Barta and Temple with polynomials for a linear-plus-quadratic potential in a disc

(a) A particle in the unit disc, with ψ = 0 on the boundary, has H = −∇² + V with V = 4r² − 30r (ħ²/2m = 1). E₀ is its lowest energy with angular momentum ℓ = 1. Enclose E₀.
(b) As in (a), with V = 30r² − 30r.

Bounds are rounded outwards (lower ones down, upper ones up), the second level without V is rounded down, and energy variances are rounded up. Gaps and percentages come from the rounded numbers as printed.

(a) Writing ψ = re^(iθ)f(r) makes f a radial function in 4 dimensions, with ∇²f = f″ + 3f′/r and weight r³.

If f > 0 inside, Barta's inequality gives E₀ ≥ inf U, where U = Hf/f.

For f = (1 − r)(1 + r) = 1 − r², Hf = 8 − 30r + 4r² + 30r³ − 4r⁴, and
  (1 − r)(1 + r)(U + 102/25) = 302/25 − 30r − 2r²/25 + 30r³ − 4r⁴ = (r − 3/5)²[r(126/5 − 4r) + 142/25] + (648/25)(r − 28/45)² ≥ 0
so E₀ ≥ −102/25 = −4.08.

Without V the second level of this sector is j² > 49, with j the second zero of the Bessel function of order 1. As
  V + 26 = 26 − 30r + 4r² = (1 − r)(26 − 4r) ≥ 0
H's second level is E₁ ≥ 49 − 26 = 23 = ρ. If E₁ ≥ ρ, then (H − E₀)(H − ρ) ≥ 0, so a state of mean energy η < ρ and variance σ² gives Temple's bounds η − σ²/(ρ − η) ≤ E₀ ≤ η.

For f = 1 − r, (H + 1)f = 3/r + 1 − 31r + 34r² − 4r³. Averaging over the normalized measure, ⟨rⁿ⟩ = 4/(n + 4). Then
  ‖f‖² = ⟨1 − 2r + r²⟩ = 1 − 8/5 + 2/3 = 1/15
  (f, (H + 1)f) = ⟨3/r − 2 − 32r + 65r² − 38r³ + 4r⁴⟩ = 4 − 2 − 128/5 + 130/3 − 152/7 + 2 = 2/105
  ‖(H + 1)f‖² = ⟨9/r² + 6/r − 185 + 142r + 1005r² − 2116r³ + 1404r⁴ − 272r⁵ + 16r⁶⟩ = 18 + 8 − 185 + 568/5 + 670 − 8464/7 + 702 − 1088/9 + 32/5 = 187/63
so η = −1 + (2/105)/(1/15) = −5/7 and σ² = (187/63)/(1/15) − (2/7)² = 6533/147. Thus E₀ ≥ −5/7 − (6533/147)/(23 + 5/7) = −1289/498 > −2.59.

So −2.59 ≤ E₀ ≤ −0.71, a gap of 12% of the kinetic energy (15.2). Numerically (uncertified) E₀ ≈ −1.074. On the same scale the lower bounds −4.08 and −2.59 miss it by 20% and 10%, and the upper by 2.4%.

(b) For f = (1 − r)(1 − r/2) = 1 − 3r/2 + r²/2, Hf = 9/(2r) − 4 − 30r + 75r² − 60r³ + 15r⁴, and
  r(2 − r)(1 − r)(U − 26/5) = 9 − 92r/5 − 222r²/5 + 724r³/5 − 120r⁴ + 30r⁵ = (r − 3/5)²[(1 − r)[r(54 − 30r) + 104/5] + 1721/525] + (841/525)(r − 66/145)² ≥ 0
so E₀ ≥ 26/5 = 5.2.

For f = (1 − r)(1 + 4r/5 − r²) = 1 − r/5 − 9r²/5 + r³, Hf = 3/(5r) + 72/5 − 45r + 36r² + 48r³ − 84r⁴ + 30r⁵, and
  r(5 + 4r − 5r²)(U − 13/2) = 3 + 85r/2 − 176r² + 125r³/2 + 270r⁴ − 150r⁵ = (r − 1/2)²[r(1 − r)(30 + 150r) + 190r + 47/4] + (9/4)(r − 1/6)² ≥ 0
so E₀ ≥ 13/2 = 6.5.

As
  V + 15/2 = 15/2 − 30r + 30r² = 30(r − 1/2)² ≥ 0
H's second level is E₁ ≥ 49 − 15/2 > 41 = ρ.

For f = 1 − r/3 − 5r²/3 + r³, (H − 8)f = 1/r + 16/3 − 127r/3 + 160r²/3 + 32r³ − 80r⁴ + 30r⁵. Averaging over the normalized measure, ⟨rⁿ⟩ = 4/(n + 4). Then
  ‖f‖² = ⟨1 − 2r/3 − 29r²/9 + 28r³/9 + 19r⁴/9 − 10r⁵/3 + r⁶⟩ = 1 − 8/15 − 58/27 + 16/9 + 19/18 − 40/27 + 2/5 = 19/270
  (f, (H − 8)f) = ⟨1/r + 5 − 412r/9 + 536r²/9 + 811r³/9 − 1997r⁴/9 + 170r⁵/3 + 466r⁶/3 − 130r⁷ + 30r⁸⟩ = 4/3 + 5 − 1648/45 + 1072/27 + 3244/63 − 1997/18 + 680/27 + 932/15 − 520/11 + 10 = 19/2310
  ‖(H − 8)f‖² = ⟨1/r² + 32/(3r) − 506/9 − 3104r/9 + 2425r² − 39008r³/9 − 5924r⁴/9 + 31520r⁵/3 − 30148r⁶/3 − 1920r⁷ + 8320r⁸ − 4800r⁹ + 900r¹⁰⟩ = 2 + 128/9 − 506/9 − 12416/45 + 4850/3 − 156032/63 − 2962/9 + 126080/27 − 60296/15 − 7680/11 + 8320/3 − 19200/13 + 1800/7 = 4124/19305
so η = 8 + (19/2310)/(19/270) = 625/77 and σ² = (4124/19305)/(19/270) − (9/77)² < 3.03. Thus E₀ ≥ 625/77 − 3.03/(41 − 625/77) > 8.024.

So 8.024 ≤ E₀ ≤ 8.117, a gap of 0.63% of the kinetic energy (14.7). Numerically (uncertified) E₀ ≈ 8.0920. On the same scale the lower bounds 5.200, 6.500 and 8.024 miss it by 20%, 11% and 0.46%, and the upper by 0.17%.